The equation of state of the t–J model on a chain with four-rings, hexagons and four sites per cell

Spin-½ electrons move on an infinite one-dimensional lattice with sites A, B, C and D in each cell, and the operators c are projected so that no site is doubly occupied. Each cell's bonds, with the far end's cell offset in brackets, are of three types:
  α: A–C, A–D
  β: B–C, D–B(1)
  γ: A–D(1), C–A(1)
Coordination numbers are 4 for A, 2 for B, and 3 for C and D.

  H = Σ_bonds [−t T_ij + J(S_i·S_j − (1/4) n_i n_j)],

with T_ij = Σ_σ (c†_iσ c_jσ + h.c.), n_i = n_i↑ + n_i↓ and S_i the spin at i. Here t = 1 and J = 0.5. Let e(n) be the ground-state energy per site at n electrons per site. What do bounds on it prove about the chemical potential, the charge gap at n = 1/2 and phase separation?

Bounds are rounded outwards (lower ones down, upper ones up), the lines' intercepts down and trial values Φ up. Percentages come from the printed numbers.

Lower bounds come from Anderson's argument. In a symmetry-averaged state equivalent terms have equal means, so one cell of H − μ Σ n_i has the same mean as any cluster operator h with the same total coefficient for each type of term. That mean is at least the lowest level of h over all particle numbers. The equivalent sites are C ~ D. The coefficients are optimized on the sites A0 B0 C0 A1 D1, and then on A0 C0 D0 A1 B1 C1 D1 A2 D2, there with T_ij and S_i·S_j allowed on further pairs, in 4 s a point. Sites are named by position, so B1 is site B of cell 1. Upper bounds are from matrix-product states of bond dimension up to 56. The gap between the two is given relative to the energy that the upper bound gains over uncorrelated sites, filled at random.

At n = 1/2, with sites numbered from 1 as listed, the coefficients on five sites, at μ = −0.19, round to
  h = −1.49 T_13 − 0.51 T_45 − 2 T_23 − 0.51 T_15 − 1.49 T_34 + 0.42 S_1·S_3 + 0.58 S_4·S_5 + S_2·S_3 + 0.58 S_1·S_5 + 0.42 S_3·S_4 − 0.13 n_1 n_3 − 0.12 n_4 n_5 − 0.25 n_2 n_3 − 0.12 n_1 n_5 − 0.13 n_3 n_4 + 0.1 n_1 + 0.09 n_4 + 0.19 n_2 + 0.31 n_3 + 0.07 n_5.
With 0, 1, 2, … electrons the lowest levels are about 0.00, −2.74, −3.740, −3.739, −3.50, −1.41. The proved minimum gives e ≥ [−3.7404 − 0.19 × 2]/4 ≥ −1.031. A separate certificate, not shown, has less rounded coefficients, and its own minimum over all particle numbers gives −1.030.

The table's other lower bounds, including all those on 9 sites, come from separate certificates that are not shown. Unless stated otherwise, what follows uses the better lower bound in each row. Each certificate holds at every density, as a line of slope μ below e(n).
n | lower bound, 5 sites | lower bound, 9 sites | upper bound | uncorrelated sites | gap | the better bound's line
1/8 | −0.396 | −0.383 | −0.363 | −0.003 | 5.6% | −0.049 − 2.672n
1/4 | −0.719 | −0.662 | −0.601 | −0.012 | 10% | −0.312 − 1.4n
3/8 | −0.965 | −0.817 | −0.746 | −0.026 | 9.9% | −0.413 − 1.078n
1/2 | −1.030 | −0.918 | −0.841 | −0.047 | 9.7% | −0.726 − 0.384n
5/8 | −1.021 | −0.922 | −0.834 | −0.073 | 12% | −1.136 + 0.342n
3/4 | −0.885 | −0.845 | −0.769 | −0.105 | 11% | −1.745 + 1.2n
7/8 | −0.709 | −0.675 | −0.624 | −0.144 | 11% | −1.921 + 1.423n
Exactly, e(0) = 0.

Since e is convex, its slopes on either side of n lie between those of any chords to a lower and a higher density. The best chords give:
  n = 1/8: μ ≥ (−0.383 − 0)/0.125 ≥ −3.07 and μ ≤ (−0.601 + 0.383)/0.125 ≤ −1.74
  n = 1/4: μ ≥ (−0.662 + 0.363)/0.125 ≥ −2.40 and μ ≤ (−0.841 + 0.662)/0.25 ≤ −0.71
  n = 3/8: μ ≥ (−0.817 + 0.601)/0.125 ≥ −1.73 and μ ≤ (−0.841 + 0.817)/0.125 ≤ −0.19
  n = 1/2: μ ≥ (−0.918 + 0.601)/0.25 ≥ −1.27 and μ ≤ (−0.769 + 0.918)/0.25 ≤ 0.60
  n = 5/8: μ ≥ (−0.922 + 0.841)/0.125 ≥ −0.65 and μ ≤ (−0.624 + 0.922)/0.25 ≤ 1.20
  n = 3/4: μ ≥ (−0.845 + 0.841)/0.25 ≥ −0.02 and μ ≤ (−0.624 + 0.845)/0.125 ≤ 1.77
  n = 7/8: μ ≥ (−0.675 + 0.769)/0.125 ≥ 0.75
The charge gap at n = 1/2, the jump of the slope, is at most 0.60 + 1.27 = 1.87. Chords cannot show that it is positive.

If two densities coexist, e is linear between them. That rules out these pairs, and any that enclose them:
  0 and 1/4: mixed with weights 1/2 and 1/2, they have energy at least −0.331, but e(1/8) ≤ −0.363;
  1/8 and 3/8: mixed with weights 1/2 and 1/2, they have energy at least −0.600, but e(1/4) ≤ −0.601;
  1/4 and 5/8: mixed with weights 1/3 and 2/3, they have energy at least −0.836, but e(1/2) ≤ −0.841;
  3/8 and 3/4: mixed with weights 2/3 and 1/3, they have energy at least −0.827, but e(1/2) ≤ −0.841;
  1/2 and 7/8: mixed with weights 1/3 and 2/3, they have energy at least −0.756, but e(3/4) ≤ −0.769.

At a given μ the density minimizes e − μn. A line a + sn and a trial value Φ of e − μn then require a + (s − μ)n ≤ Φ.
  At μ = −2 the state with n = 1/8 reaches −0.113, so n ≥ (−0.113 + 0.049)/(−2.672 + 2) ≥ 0.09 and n ≤ (−0.113 + 0.413)/(−1.078 + 2) ≤ 0.33.
  At μ = −1 the state with n = 3/8 reaches −0.371, so n ≥ (−0.371 + 0.049)/(−2.672 + 1) ≥ 0.19 and n ≤ (−0.371 + 1.136)/(0.342 + 1) ≤ 0.58.
  At μ = 0 the state with n = 1/2 reaches −0.841, so n ≥ (−0.841 + 0.413)/(−1.078) ≥ 0.39 and n ≤ (−0.841 + 1.745)/1.2 ≤ 0.76.
  At μ = 0.5 the state with n = 5/8 reaches −1.146, so n ≥ (−1.146 + 0.726)/(−0.384 − 0.5) ≥ 0.47 and n ≤ (−1.146 + 1.921)/(1.423 − 0.5) ≤ 0.84.